A relativistic kinetic energy with a quadratic-plus-quartic potential on the line

(a) A particle on the line has H = √(p² + M²) + V with M = 0 and V = x⁴ + x²/4 (ħ = c = 1). Enclose its lowest energy E₀ among odd states.
(b) As in (a), with M = 1.
(c) As in (a), with M = 2.

Bounds are rounded outwards (lower ones down, upper ones up), and Kato's constant is rounded down. Gaps and percentages come from the rounded numbers as printed.

(a) Writing ψ = xf(|x|) makes f a radial function in 3 dimensions, on which |p| acts as it does there. As e^(−t|p|) preserves positivity, Barta's |p| ≥ (|p|φ)/φ holds for φ > 0. On the Poisson kernel b(b² + x²)^(−2), and on its integral over b, |p| acts as −∂/∂b. Take x > 0, since all terms are even.

Kato's inequality has the constant 2/π > 5/8 here, so |p| ≥ (5/8)/x. With U = V + (5/8)/x,
  x(U − 7/6) = x⁵ + x³/4 − 7x/6 + 5/8 = (x − 2/3)²(x³ + 4x²/3 + 19x/12 + 45/32) + 97x²/864 + x/216 ≥ 0
so E₀ ≥ 7/6 > 1.166.

φ = (4/9 + x²)^(−1) gives |p| ≥ (4/3)/(4/9 + x²). With U = V + (4/3)/(4/9 + x²),
  (9x² + 4)(U − 7/4) = 9x⁶ + 25x⁴/4 − 59x²/4 + 5 = (x² − 1/2)²(9x² + 64/5) + (49/20)(x² − 6/7)² ≥ 0
so E₀ ≥ 7/4 = 1.75.

φ = (1 + x²)^(−2) gives |p| ≥ (3 − x²)/(1 + x²). With U = V + (3 − x²)/(1 + x²),
  (x² + 1)(U − 2) = x⁶ + 5x⁴/4 − 11x²/4 + 1 = x²(x² − 1/2)² + (9/4)(x² − 2/3)² ≥ 0
so E₀ ≥ 2.

Upper bound. The state f = e^(−a²x²/2) has ⟨H⟩ = 2a/√π + 15/(4a⁴) + 3/(8a²). That is least near a = 1.72, and a = 5/3 gives E₀ ≤ 10/(3√π) + 243/500 + 27/200 < 2.502.

So 2.000 ≤ E₀ ≤ 2.502, a gap of 20% of the height above M + min V (2.49). Numerically (uncertified) E₀ ≈ 2.4907. On the same scale the lower bounds 1.166, 1.750 and 2.000 miss it by 53%, 30% and 20%, and the upper by 0.45%.

(b) By Cauchy–Schwarz, √(p² + M²) ≥ k|p| + M√(1 − k²) for 0 ≤ k ≤ 1.

Kato's inequality has the constant 2/π > 5/8 here, so |p| ≥ (5/8)/x. With k = 4/5 and U = V + (4/5)((5/8)/x),
  x(U − 1) = x⁵ + x³/4 − x + 1/2 = x(x − 2/3)²(x² + 4x/3 + 19/12) + (41/27)(x − 23/41)² + 49/2214 ≥ 0
so E₀ ≥ 1 + 3/5 = 8/5 = 1.6.

φ = (1/4 + x²)^(−1) gives |p| ≥ 1/(1/4 + x²). With k = 4/5 and U = V + (4/5)(1/(1/4 + x²)),
  (4x² + 1)(U − 23/16) = 4x⁶ + 2x⁴ − 11x²/2 + 141/80 = (x² − 1/2)²(4x² + 1) + 5(x² − 11/20)² ≥ 0
so E₀ ≥ 23/16 + 3/5 = 163/80 > 2.03.

φ = (1 + x²)^(−2) gives |p| ≥ (3 − x²)/(1 + x²). With k = 4/5 and U = V + (4/5)((3 − x²)/(1 + x²)),
  (x² + 1)(U − 17/10) = x⁶ + 5x⁴/4 − 9x²/4 + 7/10 = (x² − 1/2)²(x² + 1) + (5/4)(x² − 3/5)² ≥ 0
so E₀ ≥ 17/10 + 3/5 = 23/10 = 2.3.

Upper bound. The state f = e^(−a²x²/2) has ⟨H⟩ ≤ √(3a²/2 + 1) + 15/(4a⁴) + 3/(8a²), by concavity of the root. That is least near a = 1.73, and a = 5/3 gives E₀ ≤ √186/6 + 243/500 + 27/200 < 2.90.

So 2.30 ≤ E₀ ≤ 2.90, a gap of 34% of the height above M + min V (1.77). Numerically (uncertified) E₀ ≈ 2.765. On the same scale the lower bounds 1.60, 2.03 and 2.30 miss it by 66%, 42% and 26%, and the upper by 7.6%.

(c) Kato's inequality has the constant 2/π > 5/8 here, so |p| ≥ (5/8)/x. With k = 5/13 and U = V + (5/13)((5/8)/x),
  x(U − 7/12) = x⁵ + x³/4 − 7x/12 + 25/104 = x(x − 1/2)²(x² + x + 1) + (3/4)(x − 5/9)² + 25/2808 ≥ 0
so E₀ ≥ 7/12 + 24/13 = 379/156 > 2.42.

φ = (1/4 + x²)^(−1) gives |p| ≥ 1/(1/4 + x²). With k = 3/5 and U = V + (3/5)(1/(1/4 + x²)),
  (4x² + 1)(U − 7/6) = 4x⁶ + 2x⁴ − 53x²/12 + 37/30 = 4x²(x² − 1/2)² + 6(x² − 65/144)² + 187/17280 ≥ 0
so E₀ ≥ 7/6 + 8/5 = 83/30 > 2.76.

φ = (1 + x²)^(−2) gives |p| ≥ (3 − x²)/(1 + x²). With k = 3/5 and U = V + (3/5)((3 − x²)/(1 + x²)),
  (x² + 1)(U − 41/30) = x⁶ + 5x⁴/4 − 103x²/60 + 13/30 = x²(x² − 1/2)² + (9/4)(x² − 59/135)² + 29/8100 ≥ 0
so E₀ ≥ 41/30 + 8/5 = 89/30 > 2.96.

Upper bound. The state f = e^(−a²x²/2) has ⟨H⟩ ≤ √(3a²/2 + 4) + 15/(4a⁴) + 3/(8a²), by concavity of the root. That is least near a = 1.81, and a = 7/4 gives E₀ ≤ 5√22/8 + 960/2401 + 6/49 < 3.46.

So 2.96 ≤ E₀ ≤ 3.46, a gap of 36% of the height above M + min V (1.38). Numerically (uncertified) E₀ ≈ 3.378. On the same scale the lower bounds 2.42, 2.76 and 2.96 miss it by 69%, 45% and 30%, and the upper by 5.9%.